Density-matrix bounds for thiophosgene (CSCl₂) as the C–Cl1 bond stretches, (8e, 8o)

The model geometry is planar C2v, with these bond lengths in Å: each C–Cl 1.73; C–S 1.60. Angle: Cl1–C–Cl2 111°. From there C–Cl1 is set to r = 1.5, 1.73, 2.1, 2.5, 2.9, 3.5 and 4.3 Å, the pieces moving rigidly. At each point H is the Coulomb Hamiltonian of 8 electrons in the 8 natural orbitals of a ¹A′ CASSCF/cc-pVDZ solution, with 24 inner orbitals (19 a′, 5 a″) kept full. This finite model is defined by its integrals in double precision, and its lower bounds say nothing about the continuum.

Orbitals at 1.73 Å (Cs labels; main atomic weights):
1 (a′): σ(C–S); C 2s 44%, S 3p 36%
2 (a′): σ(C–Cl); Cl 3p 59%, C 2p 39%
3 (a′): σ(C–Cl, C–S); Cl 3p 41%, C 2p 39%
4 (a″): π(C–S); S 3p 56%, C 2p 43%
5 (a″): π*(C–S); C 2p 52%, S 3p 40%
6 (a′): σ*(C–Cl, C–S); Cl 3p 39%, C 2s 39%
7 (a′): σ*(C–Cl); C 2p 48%, Cl 3p 33%
8 (a′): σ*(C–S); S 3p 36%, C 2p 36%

E(r) is H's lowest singlet eigenvalue, in millihartree (mEh) from −1354.362 hartree. The correlation energy will mean its depth below the restricted Hartree–Fock solution of H that is reached from Φ, the closed-shell determinant of these orbitals with most weight in that state. How do the lower bounds hold up along this path, and do MP2 or coupled cluster fall below them?

Energy bounds are rounded outwards (lower ones down, upper ones up), and MP2, CCSD and CCSD(T) energies towards E. The bounds' gaps, and the percentages that follow, come from the printed numbers.

⟨H⟩ is linear in the one- and two-electron density matrices (the moments), so its minimum under conditions that every state obeys is a lower bound, here certified in interval arithmetic. The minimizing moments are called the optimum. With annihilators a, occupations n = a†a and their total N, ⟨B†B⟩ ≥ 0 for any linear combination B of monomials aa (D), a†a† (Q) or a†a (G). For aaa (T1) or a†aa (T2), the three-electron terms cancel in ⟨B†B + BB†⟩ ≥ 0. The moments are spin-invariant, and obey the sum rules ⟨X(N − 8)⟩ = ⟨XS_z⟩ = 0 for X = 1 or a†a.

Full CI gives the trial state Ψ (¹A′), which is numerically exact, so the gaps below are the lower bounds' own slack.
r | natural occupations | weight of Φ | correlation energy | E ≤
1.5 Å | 1.98 1.97 1.97 1.94 0.06 0.03 0.02 0.02 | 0.94 | 98.2 | −61.739
1.73 Å | 1.97 1.97 1.97 1.93 0.07 0.03 0.02 0.02 | 0.93 | 109 | −109.239
2.1 Å | 1.97 1.97 1.93 1.92 0.08 0.07 0.03 0.02 | 0.90 | 123 | −87.184
2.5 Å | 1.97 1.97 1.91 1.83 0.17 0.09 0.03 0.02 | 0.85 | 139 | −45.276
2.9 Å | 1.97 1.97 1.91 1.62 0.38 0.09 0.03 0.02 | 0.75 | 164 | −17.772
3.5 Å | 1.97 1.97 1.91 1.28 0.72 0.09 0.03 0.02 | 0.59 | 210 | −3.138
4.3 Å | 1.97 1.97 1.91 1.06 0.94 0.09 0.03 0.02 | 0.49 | 255 | −0.432

Lower bounds, with each gap as a share of the correlation energy:
r | DQ | DQG | DQG+T1 | DQG+T1+T2
1.5 Å | −617 (565%) | −73.51 (12%) | −64.93 (3.2%) | −62.123 (0.39%)
1.73 Å | −734 (573%) | −123.62 (13%) | −113.22 (3.7%) | −109.749 (0.47%)
2.1 Å | −774 (558%) | −104.31 (14%) | −92.39 (4.2%) | −87.915 (0.59%)
2.5 Å | −721 (486%) | −63.85 (13%) | −51.49 (4.5%) | −46.156 (0.63%)
2.9 Å | −682 (405%) | −36.66 (12%) | −24.27 (4.0%) | −18.673 (0.55%)
3.5 Å | −674 (319%) | −21.59 (8.8%) | −9.23 (2.9%) | −4.003 (0.41%)
4.3 Å | −690 (270%) | −18.65 (7.1%) | −6.22 (2.3%) | −1.303 (0.34%)
mean seconds | 0.2 | 0.3 | 0.8 | 6.1

Next is the DQG optimum, uncertified. An eigenvalue is the least value of a condition's mean square over B with coefficients of norm 1 (– if above −10⁻⁵).
r | DQG gap | largest difference from Ψ's occupations | T1 eigenvalue | T2 eigenvalue | gap closed by T1
1.5 Å | 11.771 | 0.0089 | −0.0070 | −0.011 | 73%
1.73 Å | 14.381 | 0.011 | −0.0094 | −0.014 | 72%
2.1 Å | 17.126 | 0.014 | −0.012 | −0.017 | 70%
2.5 Å | 18.574 | 0.017 | −0.013 | −0.020 | 67%
2.9 Å | 18.888 | 0.019 | −0.015 | −0.024 | 66%
3.5 Å | 18.452 | 0.018 | −0.018 | −0.028 | 67%
4.3 Å | 18.218 | 0.017 | −0.019 | −0.029 | 68%

At 1.73 Å, Ψ has the leading weights |22220000⟩ 0.927, |22202000⟩ 0.024, |21120110⟩ 0.0055 (digits are occupations of that point's natural orbitals, in order). The DQG optimum violates T1, for example on orbitals 1 [σ(C–S)], 4 [π(C–S)], 5 [π*(C–S)], 6 [σ*(C–Cl, C–S)] and 7 [σ*(C–Cl)]. Take B₁ = a₇↓a₆↑a₄↑ and B₂ = a₇↓a₅↑a₁↑ (braces are anticommutators).
rounded mean of | Ψ | DQG
{B₁†, B₁} = n₄↑n₆↑n₇↓ + (1−n₄↑)(1−n₆↑)(1−n₇↓) = 1 − n₄↑ − n₆↑ − n₇↓ + n₄↑n₆↑ + n₄↑n₇↓ + n₆↑n₇↓ | 0.0361 | 0.0411
{B₂†, B₂} = n₁↑n₅↑n₇↓ + (1−n₁↑)(1−n₅↑)(1−n₇↓) | 0.0093 | 0.0012
{B₁†, B₂} = [n₇↓ + (1−n₇↓)]a†₄↑a†₆↑a₅↑a₁↑ = a†₄↑a†₆↑a₅↑a₁↑ | −0.0111 | −0.0130
In the last column the cross term's size exceeds the Cauchy–Schwarz limit √(0.0411×0.0012) = 0.0070. For B = B₁ + 3B₂, ⟨B†B + BB†⟩ = 0.0411 + 9×0.0012 − 6×0.0130 = −0.0261, against 0.0532 in Ψ. Alone, this 2×2 block gives E ≥ −123.50, closing 0.8% of the gap.

That optimum also violates T2, for example on orbitals 1 [σ(C–S)], 4 [π(C–S)] and 7 [σ*(C–Cl)]. Take B₁ = a†₁↓a₇↓a₄↑ and B₂ = a†₄↓a₇↓a₁↑.
rounded mean of | Ψ | DQG
{B₁†, B₁} = (1−n₁↓)n₄↑n₇↓ + n₁↓(1−n₄↑)(1−n₇↓) = n₁↓ − n₁↓n₄↑ − n₁↓n₇↓ + n₄↑n₇↓ | 0.0305 | 0.0391
{B₂†, B₂} = n₁↑(1−n₄↓)n₇↓ + (1−n₁↑)n₄↓(1−n₇↓) | 0.0073 | 0.0003
{B₁†, B₂} = −[n₇↓ + (1−n₇↓)]a†₄↑a†₄↓a₁↓a₁↑ = −a†₄↑a†₄↓a₁↓a₁↑ | −0.0060 | −0.0102
In the last column the cross term's size exceeds the Cauchy–Schwarz limit √(0.0391×0.0003) = 0.0034. For B = B₁ + 3B₂, ⟨B†B + BB†⟩ = 0.0391 + 9×0.0003 − 6×0.0102 = −0.0194, against 0.0602 in Ψ. Alone, this 2×2 block gives E ≥ −123.58, closing 0.3% of the gap.

At 2.9 Å, where the DQG gap is largest in mEh, Ψ has the leading weights |22220000⟩ 0.752, |22202000⟩ 0.173, |22020200⟩ 0.024. The DQG optimum violates T2, for example on orbitals 3 [π(C–S)], 4 [σ(C–Cl1)], 5 [σ*(C–Cl1)] and 6 [π*(C–S)]. Take B₁ = a†₅↓a₆↑a₄↑ and B₂ = a†₆↓a₆↑a₃↑.
rounded mean of | Ψ | DQG
{B₁†, B₁} = n₄↑(1−n₅↓)n₆↑ + (1−n₄↑)n₅↓(1−n₆↑) = n₅↓ − n₄↑n₅↓ + n₄↑n₆↑ − n₅↓n₆↑ | 0.209 | 0.208
{B₂†, B₂} = n₃↑n₆↑(1−n₆↓) + (1−n₃↑)(1−n₆↑)n₆↓ | 0.007 | 0.001
{B₁†, B₂} = −[n₆↑ + (1−n₆↑)]a†₄↑a†₆↓a₅↓a₃↑ = −a†₄↑a†₆↓a₅↓a₃↑ | −0.028 | −0.041
In the last column the cross term's size exceeds the Cauchy–Schwarz limit √(0.208×0.001) = 0.014. For B = B₁ + 4B₂, ⟨B†B + BB†⟩ = 0.208 + 16×0.001 − 8×0.041 = −0.104, against 0.097 in Ψ. Alone, this 2×2 block gives E ≥ −36.36, closing 1.6% of the gap.

That optimum also violates T1, for example on orbitals 3 [π(C–S)], 4 [σ(C–Cl1)], 5 [σ*(C–Cl1)] and 6 [π*(C–S)]. Take B₁ = a₅↑a₃↓a₃↑ and B₂ = a₆↑a₄↓a₃↑.
rounded mean of | Ψ | DQG
{B₁†, B₁} = n₃↑n₃↓n₅↑ + (1−n₃↑)(1−n₃↓)(1−n₅↑) = 1 − n₃↑ − n₃↓ − n₅↑ + n₃↑n₃↓ + n₃↑n₅↑ + n₃↓n₅↑ | 0.203 | 0.208
{B₂†, B₂} = n₃↑n₄↓n₆↑ + (1−n₃↑)(1−n₄↓)(1−n₆↑) | 0.007 | 0.001
{B₁†, B₂} = [n₃↑ + (1−n₃↑)]a†₃↓a†₅↑a₆↑a₄↓ = a†₃↓a†₅↑a₆↑a₄↓ | 0.028 | 0.041
In the last column the cross term's size exceeds the Cauchy–Schwarz limit √(0.208×0.001) = 0.014. For B = B₁ − 4B₂, ⟨B†B + BB†⟩ = 0.208 + 16×0.001 − 8×0.041 = −0.104, against 0.091 in Ψ. Alone, this 2×2 block gives E ≥ −36.46, closing 1.1% of the gap.

At 4.3 Å, Ψ has the leading weights |22220000⟩ 0.492, |22202000⟩ 0.433, |22020200⟩ 0.015. The DQG optimum violates T2, for example on orbitals 3 [π(C–S)], 4 [σ(C–Cl1)], 5 [σ*(C–Cl1)] and 6 [π*(C–S)]. Take B₁ = a†₅↓a₆↑a₄↑ and B₂ = a†₆↓a₆↑a₃↑.
rounded mean of | Ψ | DQG
{B₁†, B₁} = n₄↑(1−n₅↓)n₆↑ + (1−n₄↑)n₅↓(1−n₆↑) = n₅↓ − n₄↑n₅↓ + n₄↑n₆↑ − n₅↓n₆↑ | 0.464 | 0.467
{B₂†, B₂} = n₃↑n₆↑(1−n₆↓) + (1−n₃↑)(1−n₆↑)n₆↓ | 0.008 | 0.002
{B₁†, B₂} = −[n₆↑ + (1−n₆↑)]a†₄↑a†₆↓a₅↓a₃↑ = −a†₄↑a†₆↓a₅↓a₃↑ | −0.045 | −0.066
In the last column the cross term's size exceeds the Cauchy–Schwarz limit √(0.467×0.002) = 0.031. For B = B₁ + 5B₂, ⟨B†B + BB†⟩ = 0.467 + 25×0.002 − 10×0.066 = −0.143, against 0.214 in Ψ. Alone, this 2×2 block, the better of two tried, gives E ≥ −18.38, closing 1.5% of the gap.

MP2, CCSD (iterated from the CISD amplitudes) and CCSD(T) are floating-point values for the same H, on the restricted Hartree–Fock solution that Φ relaxes to. A value below a lower bound is marked with the first rung that shows it. Unmarked values lie above E.
r | HOMO–LUMO gap (hartree) | MP2 | CCSD | CCSD(T)
1.5 Å | 0.61 | −49.8 | −60.46 | −61.24
1.73 Å | 0.59 | −95.2 | −107.65 | −108.63
2.1 Å | 0.57 | −69.0 | −85.1 | −86.39
2.5 Å | 0.45 | −17.2 | −42.5 | −44.40
2.9 Å | 0.31 | 26.1 | −14.0 | −17.54
3.5 Å | 0.21 | 59.4 | 1.7 | −7.0 < DQG+T1+T2
4.3 Å | 0.14 | 53.8 | 4.8 | −11.9 < DQG+T1
CCSD(T) is below this H's exact energy at 3.5 Å and 4.3 Å, at 4.3 Å by at least −1.303 − (−11.9) = 10.597 mEh (4.2% of the correlation energy).

One point's lower bound and another's upper bound enclose E(4.3 Å) − E(1.73 Å), which the trial energies put at 108.807.
conditions | at least | at most | width over that
DQG | −18.65 − (−109.239) = 90.589 | −0.432 − (−123.62) = 123.188 | 30%
DQG+T1 | −6.22 − (−109.239) = 103.019 | −0.432 − (−113.22) = 112.788 | 9.0%
DQG+T1+T2 | −1.303 − (−109.239) = 107.936 | −0.432 − (−109.749) = 109.317 | 1.3%
DQG proves that 1.73 Å is the lowest of these points in this orbital space, whereas DQ cannot rule out 1.5 Å, 2.1 Å, 2.5 Å, 2.9 Å, 3.5 Å or 4.3 Å.